Ranking five arrangements of H₇⁵⁺ at R = 1.25 bohr

Two electrons move in the continuum around fixed charges Z = 1, 1, 1, 1, 1, 1 and 1. In atomic units Ĥ is the sum of h = −∇²/2 − ΣZ/r for each electron and the Coulomb energies among the electrons and among the centres. With R = 1.25, the shapes are:
(a) H(1), H(2), H(3), H(4), H(5), H(6) and H(7) lie on a line in that order, with spacing R (D∞h)
(b) H(1) and H(2) are the poles of a pentagonal bipyramid with every edge R, and H(3), H(4), H(5), H(6) and H(7) go round its equator (D5h)
(c) H(2), H(3), H(4), H(5), H(6) and H(7) go round a regular hexagon, at a distance R from H(1) at its centre (D6h, in the xy plane, with H(2) at (1.25, 0, 0))
(d) H(1), H(2), H(3), H(4), H(5), H(6) and H(7) go round a regular heptagon of side R (D7h)
(e) H(2) and H(3) are the poles of a regular octahedron and H(4), H(5), H(6) and H(7) go round its equator, all at a distance R from H(1) at its centre (Oh)
How are their lowest singlets and triplets ordered?

Bounds are rounded outwards (lower ones down, upper ones up). Widths come from the printed bounds.

Each shape's own Coulomb energy, and certified bounds on its lowest one-electron levels, are:

shape | centres' energy | lower bounds on the levels of h
(a) | 6·1/1.25 + 5·1/2.5 + 4·1/3.75 + 3·1/5 + 2·1/6.25 + 1/7.5 = 8.92 | 1σg −3.449, 1σu −3.131, 2σg −2.773
(b) | 15·1/1.25 + 1/1.314 + 5·1/2.023 ≈ 15.233 | 1a₁′ −5.612, 1e₁′ −4.077, 1a₂″ −3.782
(c) | 12·1/1.25 + 6·1/2.165 + 3·1/2.5 ≈ 13.571 | 1a₁g −5.064, 1e₁u −3.901, 1a₂u −3.040
(d) | 7·1/1.25 + 7·1/2.252 + 7·1/2.809 ≈ 11.200 | 1a₁′ −4.139, 1e₁′ −3.539, 1e₂′ −2.701
(e) | 6·1/1.25 + 12·1/1.7678 + 3·1/2.5 ≈ 12.788 | 1a₁g −4.987, 1t₁u −3.581, 2a₁g −2.698

The electrons' repulsion is positive, so filling those levels gives a lower bound, called bare. Bazley's bound restores part of the repulsion, by the Cauchy–Schwarz inequality 1/r₁₂ ≥ (Q r₁₂ Q)⁻¹ on a set Q of orbital pairs. Correlated Gaussians give the upper bound. If that lies below Bazley's bound ρ on the next level of the same symmetry (or a later one, if several are treated together), their residual, weighted by the inverse kinetic energy, gives a third lower bound (Temple and Lehmann). The lowest singlet has no node and so is totally symmetric, while for other spins the lower bounds are taken over every symmetry and Gaussians are tried in the likeliest. The leading configurations' weights are uncertified. Energies below include the centres' own, unrounded. Each enclosure's width is divided by the difference between the table's highest and lowest upper bounds, and braces group overlapping enclosures.

singlet | lowest found | bare | Bazley | best enclosure | width
(a) | ¹Σg⁺ (1σg)² 81% | 2.022 | 2.588 | [2.602686, 2.602804] | 0.0050%
(b) | ¹A₁′ (1a₁′)² 98% | 4.008 | 4.915 | [4.9641095, 4.9641584] | 0.0021%
(c) | ¹A₁g (1a₁g)² 97% | 3.443 | 4.288 | [4.32245461, 4.32246459] | 0.00042%
(d) | ¹A₁′ (1a₁′)² 95% | 2.922 | 3.543 | [3.5582305, 3.5582771] | 0.0020%
(e) | ¹A₁g (1a₁g)² 97% | 2.814 | 3.666 | [3.713697, 3.714083] | 0.016%

So (a) < (d) < (e) < (c) < (b), with (a) the lowest of these by at least 0.9554265. Of 10 comparisons with the upper bounds, the bare bounds settle 6, Bazley's 10 and the best 10. Without the centres' energy the order is (b) < (c) < (e) < (d) < (a).

triplet | lowest found | bare | Bazley | best enclosure | width
(a) | ³Σu⁺ 1σg 1σu 96% | 2.340 | 2.694 | [2.6980873, 2.6981516] | 0.0018%
(b) | ³E₁′ 1a₁′ 1e₁′ 99% | 5.543 | 6.168 | [6.189183, 6.189355] | 0.0049%
(c) | ³E₁u 1a₁g 1e₁u 99% | 4.606 | 5.183 | [5.1922203, 5.1922571] | 0.0011%
(d) | ³E₁′ 1a₁′ 1e₁′ 99% | 3.522 | 3.975 | [3.981337, 3.981480] | 0.0041%
(e) | ³T₁u 1a₁g 1t₁u 99% | 4.220 | 4.796 | [4.815326, 4.815615] | 0.0083%

So (a) < (d) < (e) < (c) < (b), with (a) the lowest of these by at least 1.2831854. Of 10 comparisons with the upper bounds, the bare bounds settle 9, Bazley's 10 and the best 10. Without the centres' energy the order is (b) < (c) < (e) < (d) < (a).